The magnetization curve of a spin-(½, ½, 1) Heisenberg strip with three sites, two triangles and one square per cell

Each cell n ∈ ℤ has spins aₙ, bₙ and cₙ of lengths ½, ½ and 1 (ħ = 1), and

H = H₀ − h Sᶻ_total, with H₀ = Σₙ [aₙ·bₙ + aₙ·cₙ + cₙ·aₙ₊₁ + aₙ·aₙ₊₁ + 0.25 (bₙ·bₙ₊₁ + cₙ·cₙ₊₁)].

Bound M, the ground state's Sᶻ per cell, for h ≥ 0.

Bounds on energies, M and h are rounded outwards (lower ones down, upper ones up). Widths come from the printed bounds.

Let e(h) be the ground-state energy per cell. At h = 1.6, the translates of

K = 0.25 a₁·b₁ + 0.75 a₂·b₂ + 0.75 a₁·c₁ + 0.25 a₂·c₂ + c₁·a₂ + a₁·a₂ + 0.25 b₁·b₂ + 0.25 c₁·c₂ − 0.5 aᶻ₁ − 1.1 aᶻ₂ − 0.75 bᶻ₁ − 0.85 bᶻ₂ − 1.25 cᶻ₁ − 0.35 cᶻ₂

add up to H. The lowest sectors of K begin at −2.667 for total Sᶻ = 0 (36 states), −2.876 for 1 (30), −3.025 for 2 (17) and −2.945 for 3 (6). So e(1.6) ≥ −3.025.

Below, L ≤ e comes in the same way from clusters of up to ten spins, with optimized weights. These are separate certificates, which are not printed, and L(1.6) = −2.9249 improves on the bound from K. A matrix-product state with ⟨H₀⟩ ≤ ε and magnetization m (both rounded safely) gives e ≤ U = ε − hm, rounded up. Reversing all spins shows that M ≥ 0 for h > 0. A ground state at h is a trial state at h′, so (h′ − h)M ≤ U(h) − L(h′), and the best h′ on each side gives the last column. A cluster certificate proves M = 2 for h > 4.571.

h | ε | m | U | L | proved M
0 | −1.5187 | 0 | −1.5187 | −1.591 | within ±0.54
0.4 | −1.3169 | 1 | −1.7169 | −1.733 | 0.31 to 1.01
0.8 | −1.3169 | 1 | −2.1169 | −2.1218 | 0.959 to 1.010
1.2 | −1.3169 | 1 | −2.5169 | −2.5222 | 0.987 to 1.020
1.6 | −1.3169 | 1 | −2.9169 | −2.9249 | 0.99 to 1.10
2 | −0.8581 | 1.2362 | −3.3305 | −3.355 | 1.01 to 1.43
2.4 | −0.4853 | 1.409 | −3.8669 | −3.9 | 1.27 to 1.53
2.8 | −0.2519 | 1.4983 | −4.4471 | −4.49 | 1.36 to 1.57
3.2 | −0.1797 | 1.5214 | −5.0481 | −5.087 | 1.43 to 1.62
3.6 | 0.0433 | 1.5869 | −5.6695 | −5.697 | 1.47 to 1.69
4 | 0.3552 | 1.6688 | −6.32 | −6.342 | 1.55 to 1.78
4.4 | 0.9099 | 1.8001 | −7.0105 | −7.031 | 1.67 to 1.95
4.8 | 1.8125 | 2 | −7.7875 | −7.7875 | 2

The trial energy −1.3169 − h exceeds L(0.4) by at most 0.0161 and L(1.6) by at most 0.008, so 1 − 0.0161/(h − 0.4) ≤ M ≤ 1 + 0.008/(1.6 − h) in between. For 0.7 ≤ h ≤ 1.3, this keeps M within 0.946 to 1.027, where 1 is 1/2 of saturation. The trial state at h = 0.4 has, averaged over n, ⟨aᶻₙ⟩ = −0.255, ⟨bᶻₙ⟩ = 0.416, ⟨cᶻₙ⟩ = 0.839, ⟨aₙ·bₙ⟩ = −0.411, ⟨aₙ·cₙ⟩ = −0.604, ⟨cₙ·aₙ₊₁⟩ = −0.604, ⟨aₙ·aₙ₊₁⟩ = 0.067, ⟨bₙ·bₙ₊₁⟩ = 0.155 and ⟨cₙ·cₙ₊₁⟩ = 0.787.

At h = 1.2, the rows 0.8 and 1.6 give (−2.1218 + 2.5169)/0.4 ≤ M ≤ (−2.5169 + 2.9249)/0.4. That interval depends on the cluster (a run of sites in the order a₁, b₁, c₁, a₂, …) as follows. The row a₁…c₂ beats the −3.025 of K on the same cluster, because K has simple weights in place of the optimal ones.

best of up to three clusters of each length, by the sum of both L | L(0.8) | L(1.6) | M(1.2) | width, as a part of saturation | time
a₁…c₂ | −2.206 | −3.006 | 0.77 to 1.23 | 23% | 0.1 s
a₁…a₃ | −2.144 | −2.936 | 0.93 to 1.05 | 6.0% | 0.3 s
c₁…a₄ | −2.132 | −2.932 | 0.962 to 1.038 | 3.8% | 1 s
a₁…c₃ | −2.132 | −2.931 | 0.962 to 1.036 | 3.7% | 2 s
first table (up to 10 spins) | −2.1218 | −2.9249 | 0.987 to 1.020 | 1.7% | 5 s

The rounded table can't prove an exactly flat plateau, but it limits how wide one can be. A state of magnetization M has ⟨H₀⟩ ≥ L + hM for every row of the first table. To be a ground state it must lie at or below every trial energy, which is possible only between the fields listed here for chosen values of M.

M | ⟨H₀⟩ ≥ | lowest h | highest h
0 | −1.591 | 0 | (−1.3169 + 1.591)/1 ≤ 0.28
1 | −1.3218 | (−1.3218 + 1.5187)/1 ≥ 0.19 | (−0.8581 + 1.3218)/(1.2362 − 1) ≤ 1.97